Six-state clock model on the trillium lattice, with J₁, J₂ and J₃

The infinite trillium lattice has sites (2,1,−1), (0,0,0), (−1,2,1), (1,−1,2), repeated with periods (4,0,0), (0,4,0) and (0,0,4), with metric R² = x² + y² + z². Each site has an angle φ that is a multiple of 60°, and H = Σ 2J cos(φᵢ − φⱼ), counting each pair once, with couplings labelled by symmetry class.

class | R² | example | pairs per site
1 | 6 | (2,1,−1) to (0,0,0) | 3
2 | 14 | (0,0,0) to (3,2,1) | 6
3 | 16 | (0,0,0) to (4,0,0) | 3

Bound the ground-state energy per site, E₀, for (J₁, J₂, J₃) = (−3, 1, −1), (−5, 2, 1) and (5, −1, −3).

With spatial averages C = ⟨2cos(φᵢ − φⱼ)⟩, the energy per site is E = 3J₁C₁ + 6J₂C₂ + 3J₃C₃. An inequality that holds in every state of a small cluster can be averaged over all the cluster's symmetry images. That makes it a linear constraint on these moments in any configuration, periodic or not. Below, a, b, c, … are the values on a cluster's sites, in order, and brackets give the classes of their pairs. Each step adds a constraint that the last optimum violates, and minimizes E again. The steps were picked from a wider search, with the final certificate known.

For (−3, 1, −1), E = −9C₁ + 6C₂ − 3C₃. Term by term, E ≥ −36 at the moments (C₁, C₂, C₃) = (2, −2, 2).
On the triangle a (2,1,−1), b (0,0,0), c (−1,2,1) [ab, bc in class 1; ac in 2], with [ab] for 2cos(a − b), −[ab] + [ac] − 2[bc] ≥ −4 in all 6³ states, so L₁ = 4 − 3C₁ + C₂ ≥ 0. It was −4 at the last optimum; now linear programming gives E ≥ −24 at (2/3, −2, 2).
On the triangle a (0,0,0), b (4,0,0), c (3,2,1) [bc in 1; ac in 2; ab in 3], −2[ab] + [ac] − [bc] ≥ −4 in all 6³ states, so L₂ = 4 − C₁ + C₂ − 2C₃ ≥ 0. It was −8/3; now E ≥ −20 at (2/3, −2, 2/3).
On (1,3,−2), (0,0,0), (3,2,1) [all pairs in class 2], [ab] + [ac] + [bc] ≥ −3 in all 6³ states, so L₃ = 1 + C₂ ≥ 0. It was −1; now E ≥ −18 at (1, −1, 1).
On the tetrahedron a (0,0,0), b (4,0,0), c (3,−2,1), d (1,−1,2) [ad, bc, cd in 1; ac, bd in 2; ab in 3], −2[ab] + 3[ac] − 3[ad] − 3[bc] + 3[bd] − 4[cd] ≥ −12 in all 6⁴ states, so L₄ = 6 − 5C₁ + 3C₂ − C₃ ≥ 0. It was −3; now E ≥ −13 at (1/3, −1, 4/3).
On the sites of L₄, −4[ab] + 3[ac] − 3[ad] − 3[bc] + 3[bd] − 2[cd] ≥ −12 in all 6⁴ states, so L₅ = 6 − 4C₁ + 3C₂ − 2C₃ ≥ 0. It was −1; now E ≥ −12 at (2, 2, 2).
The certificate is E + 12 = L₄ + L₅, in which no term is negative. From above, a search of periodic cells suggests φ = 0° everywhere. Per cell 2cos(φᵢ − φⱼ) sums to 24 over 12, 48 over 24 and 24 over 12 pairs, which matches the optimum, so E₀ = −12.
Relative to the ordering energy (a uniformly random configuration’s energy minus this one’s), 12, the gap went 200%, 100%, 67%, 50%, 8.3%, 0, and dropping one constraint reopens it to 13% (L₄) or 8.3% (L₅). For general couplings the multipliers are −3J₁ − 12J₂ − 3J₃ on L₂, −4J₁ − 12J₂ − J₃ on L₄ and 5J₁ + 18J₂ + 2J₃ on L₅. Varying J₂ alone, the proof holds for 17/18 ≤ J₂ ≤ 1.

For (−5, 2, 1), E = −15C₁ + 12C₂ + 3C₃. With L₁ to L₅, E ≥ −33 at (1, −1, −2).
On (2,1,−1), (0,0,0), (4,0,0) [ab, ac in 1; bc in 3], −[ab] − [ac] + 2[bc] ≥ −4 in all 6³ states, so L₆ = 2 − C₁ + C₃ ≥ 0. It was −1; now E ≥ −28 at (5/6, −1, −7/6).
On the tetrahedron a (2,1,−1), b (0,0,0), c (−1,2,1), d (1,−1,2) [ab, bc, bd in 1; ac, ad, cd in 2], −3[ab] + 2[ac] + 2[ad] − 3[bc] − 3[bd] + 2[cd] ≥ −10 in all 6⁴ states, so L₇ = 10 − 9C₁ + 6C₂ ≥ 0. It was −7/2; now E ≥ −70/3 at (4/9, −1, −14/9).
On the sites of L₇, −[ab] + 2[ac] + 2[ad] − [bc] − [bd] + 2[cd] ≥ −6 in all 6⁴ states, so L₈ = 2 − C₁ + 2C₂ ≥ 0. It was −4/9; now E ≥ −22 at (2/3, −2/3, −4/3).
On a (1,−1,−2), b (−2,1,−1), c (2,1,−1), d (0,0,0), e (−1,−2,1), f (−1,2,1), g (1,−1,2), add these lines, whose means follow the arrows:
  −4([ad] + [bd] + [cd] + [de] + [df] + [dg]) → −24C₁
  2([ab] + [ae] + [be] + [cf] + [cg] + [fg]) → 12C₂
  3([ag] + [bc] + [ef]) → 9C₃
Over 6⁷ states the least sum is −33, so L₉ = 11 − 8C₁ + 4C₂ + 3C₃ ≥ 0. It was −1; now E ≥ −21 at (2/3, −2/3, −1).
The certificate is E + 21 = (1/2)L₇ + (5/2)L₈ + L₉. Take φ = 240° where y + z ≡ 1, 7 mod 8; φ = 180° for 4; φ = 60° for 3, 5; otherwise φ = 0° (8-site cell). Per cell 2cos(φᵢ − φⱼ) sums to 16 over 24, −32 over 48 and −16 over 24 pairs, and the moments are (2/3, −2/3, −2/3), so −21 ≤ E₀ ≤ −20. The gap, 1, comes from L₉ = 1. The search did not close it.
Relative to the ordering energy, 20, the gap went 65%, 40%, 17%, 10%, 5.0%, and dropping one constraint widens it to 9.5% (L₇), 11% (L₈) or 10% (L₉). The simpler choice of φ = 0° everywhere has moments (2, 2, 2), so the certificate's nonzero terms are L₇ = 4, L₈ = 4 and L₉ = 9, and it lies (1/2)·4 + (5/2)·4 + 9 = 21 above the lower bound.

For (5, −1, −3), E = 15C₁ − 6C₂ − 9C₃. With L₁ to L₉, E ≥ −60 at (−2, 2, 2).
On the sites of L₂, −2[ab] − [ac] + [bc] ≥ −4 in all 6³ states, so L₁₀ = 4 + C₁ − C₂ − 2C₃ ≥ 0. It was −4; now E ≥ −42 at (−2, 2, 0).
On (−2,1,−1), (0,0,0), (−1,2,1) [all pairs in class 1], [ab] + [ac] + [bc] ≥ −3 in all 6³ states, so L₁₁ = 1 + C₁ ≥ 0. It was −1; now E ≥ −63/2 at (−1, 2, 1/2).
On (0,0,0), (3,2,1), (1,3,2) [bc in 1; ab, ac in 2], −2[ab] − [ac] + [bc] ≥ −4 in all 6³ states, so L₁₂ = 4 + C₁ − 3C₂ ≥ 0. It was −3; now E ≥ −30 at (−1, 1, 1).
On the sites of L₉, add:
  3([ac] + [bf] + [eg]) + [ad] + [bd] + [cd] + [de] + [df] + [dg] → 15C₁
  −([ab] + [ae] + [be] + [cf] + [cg] + [fg]) → −6C₂
  −2([ag] + [bc] + [ef]) → −6C₃
Over 6⁷ states the least sum is −21, so L₁₃ = 7 + 5C₁ − 2C₂ − 2C₃ ≥ 0. It was −2; now E ≥ −27 at (−1, −1, 2).
On the sites of L₉, add:
  13([ad] + [bd] + [cd] + [de] + [df] + [dg]) + 9([ac] + [bf] + [eg]) → 105C₁
  5([ab] + [ae] + [be] + [cf] + [cg] + [fg]) → 30C₂
  −5([ag] + [bc] + [ef]) → −15C₃
Over 6⁷ states the least sum is −120, so L₁₄ = 8 + 7C₁ + 2C₂ − C₃ ≥ 0. It was −3; now E ≥ −288/11 at (−9/11, −3/11, 19/11).
On a cluster of 7 sites, optimized weights (not listed), checked on all 6⁷ states, give L₁₅ = 66 + 30C₁ − 16C₂ − 27C₃ ≥ 0. It was −9/11; now E ≥ −26 at (−5/6, −1/4, 5/3).
The certificate is E + 26 = (38/27)L₁₃ + (5/27)L₁₄ + (2/9)L₁₅. Take φ = 300° where z ≡ 0, 7, 14, 21 mod 24; φ = 240° for 3, 10, 17, 20; φ = 180° for 6, 13, 16, 23; φ = 120° for 2, 9, 12, 19; φ = 60° for 5, 8, 15, 22; otherwise φ = 0° (24-site cell). Per cell 2cos(φᵢ − φⱼ) sums to −60 over 72, −36 over 144 and 120 over 72 pairs, which matches the optimum, so E₀ = −26.
Relative to the ordering energy, 26, the gap went 131%, 62%, 21%, 15%, 3.8%, 0.70%, 0, and dropping one constraint reopens it to 6.4% (L₁₃), 1.7% (L₁₄) or 0.70% (L₁₅). The simpler choice of φ = 300° where x ≡ 3 mod 4; φ = 180° for 1; φ = 120° for 2; otherwise φ = 0° (4-site cell) has moments (−2/3, −2/3, 2), so the certificate's nonzero terms are L₁₃ = 1 and L₁₅ = 8/3, and it lies (38/27)·1 + (2/9)·(8/3) = 2 above the lower bound.

The searches whose results were kept took 0.6 s.